Temple and Schur bounds for Cu₅ as a ring of 5

All 5 sites are Cu²⁺ (s = 1/2). H = Σ J Sᵢ·Sⱼ over 5 bonds (model values, cm⁻¹):
J = 20 on 1–2, 1–5, 4–5
J = 15 on 3–4
J = −15 on 2–3
Bound E(S), the lowest energy of total spin S, and find the ground state's spin.

Bounds are rounded outwards (lower ones down, upper ones up), and the squared elements w and the terms of Schur's sum are rounded up. Errors and differences come from the printed numbers.

With S(…) summing spins, H is H₀ = 20 S(1,4)·S₅ − 15 S₂·S₃ plus V = 20 S₁·S₂ + 15 S₃·S₄. If S(1,4), S(1,4,5) and S(2,3) have spins a, b and c, H₀ has Kambe's levels ε = −10 a(a+1) + 10 b(b+1) − 7.5 c(c+1) + 3.75. Piece by piece,
  20 S₁·S₂ ≥ −20×(1/2)×(1/2 + 1) = −15
  15 S₃·S₄ ≥ −15×(1/2)×(1/2 + 1) = −11.25
So V ≥ −15 − 11.25 = −26.25.

By Weyl, a sector's nth level is at least its nth ε − 26.25; ρ is this bound for n = 2. Its first Kambe state has ⟨H⟩ = η ≥ E, where each bond of V adds J × projection factors × the dot product of the groups it joins. V's squared elements w to other states follow from 6j symbols, and only nonzero ones are listed. Temple gives E ≥ η − Σw/(ρ − η) if η < ρ. The Schur complement gives E ≥ L if L < ρ and Σ w/(ε − 26.25 − L) ≤ η − L.

S = 1/2, 5 multiplets: (a, b, c) = (1, 1/2, 1) at ε = −23.75, (1, 1/2, 0) at −8.75, (0, 1/2, 1) at −3.75, (1, 3/2, 1) at 6.25, …
  η = −23.75 + 20×(2/3)×(1/2)×(−1) + 15×(1/2)×(2/3)×(−1) = −425/12, between −35.417 and −35.416, and ρ = −35.
  To (1, 1/2, 0) at −8.75: w = (20 − 15)²×1/12 < 2.084
  To (0, 1/2, 1) at −3.75: w = (20 − 15)²×1/12 < 2.084
  To (1, 3/2, 1) at 6.25: w = (20 + 15)²×1/72 < 17.02
  To (0, 1/2, 0) at 11.25: w = (20 + 15)²×1/16 < 76.57
  Temple: E ≥ −35.417 − 97.758/0.416 ≥ −270.42, worse than Weyl's −50.
  Schur: L = −39.97 works, as 2.084/4.97 + 2.084/9.97 + 17.02/19.97 + 76.57/24.97 ≤ 0.42 + 0.21 + 0.853 + 3.067 = 4.55 ≤ 4.553.

S = 3/2, 4 multiplets: (a, b, c) = (1, 1/2, 1) at ε = −23.75, (0, 1/2, 1) at −3.75, (1, 3/2, 1) at 6.25, (1, 3/2, 0) at 21.25.
  η = −23.75 + 20×(2/3)×(1/2)×(1/2) + 15×(1/2)×(2/3)×(1/2) = −215/12, between −17.917 and −17.916, and ρ = −30.
  To (0, 1/2, 1) at −3.75: w = (20 − 15)²×1/48 < 0.5209
  To (1, 3/2, 1) at 6.25: w = (20 + 15)²×5/144 < 42.54
  To (1, 3/2, 0) at 21.25: w = (20 − 15)²×1/48 < 0.5209
  Temple fails, as η ≥ ρ.
  Schur: L = −30.07 works, as 0.5209/0.07 + 42.54/10.07 + 0.5209/25.07 ≤ 7.442 + 4.225 + 0.021 = 11.688 ≤ 12.153.

S = 5/2, 1 multiplet: (a, b, c) = (1, 3/2, 1) at ε = 6.25.
  η = 6.25 + 20×(1/3)×(1/2)×(3/2) + 15×(1/2)×(1/3)×(3/2) = 15, which is E.

Diagonalization certifies −38.542 ≤ E(1/2) ≤ −38.541. Errors from that upper end, relative to η − E ≈ −35.416 + 38.541 = 3.125, with Schur and Ritz keeping the lowest Kambe states exactly:
  Weyl: ≥ −50 (367%)
  Temple: ≥ −270.42 (7420%)
  1 state: ≥ −39.97 (46%), ≤ −35.416 (100%)
  2 states: ≥ −39.85 (42%), ≤ −35.49 (97.6%)
  3 states: ≥ −39.54 (32%), ≤ −35.62 (93%)
  4 states: ≥ −41.02 (79%), ≤ −36.18 (76%)
Schur's bound holds at every size, but need not rise with it.

So S = 1/2 is lowest, by between −30.07 + 38.541 = 8.471 and −17.916 + 38.542 = 20.626 cm⁻¹.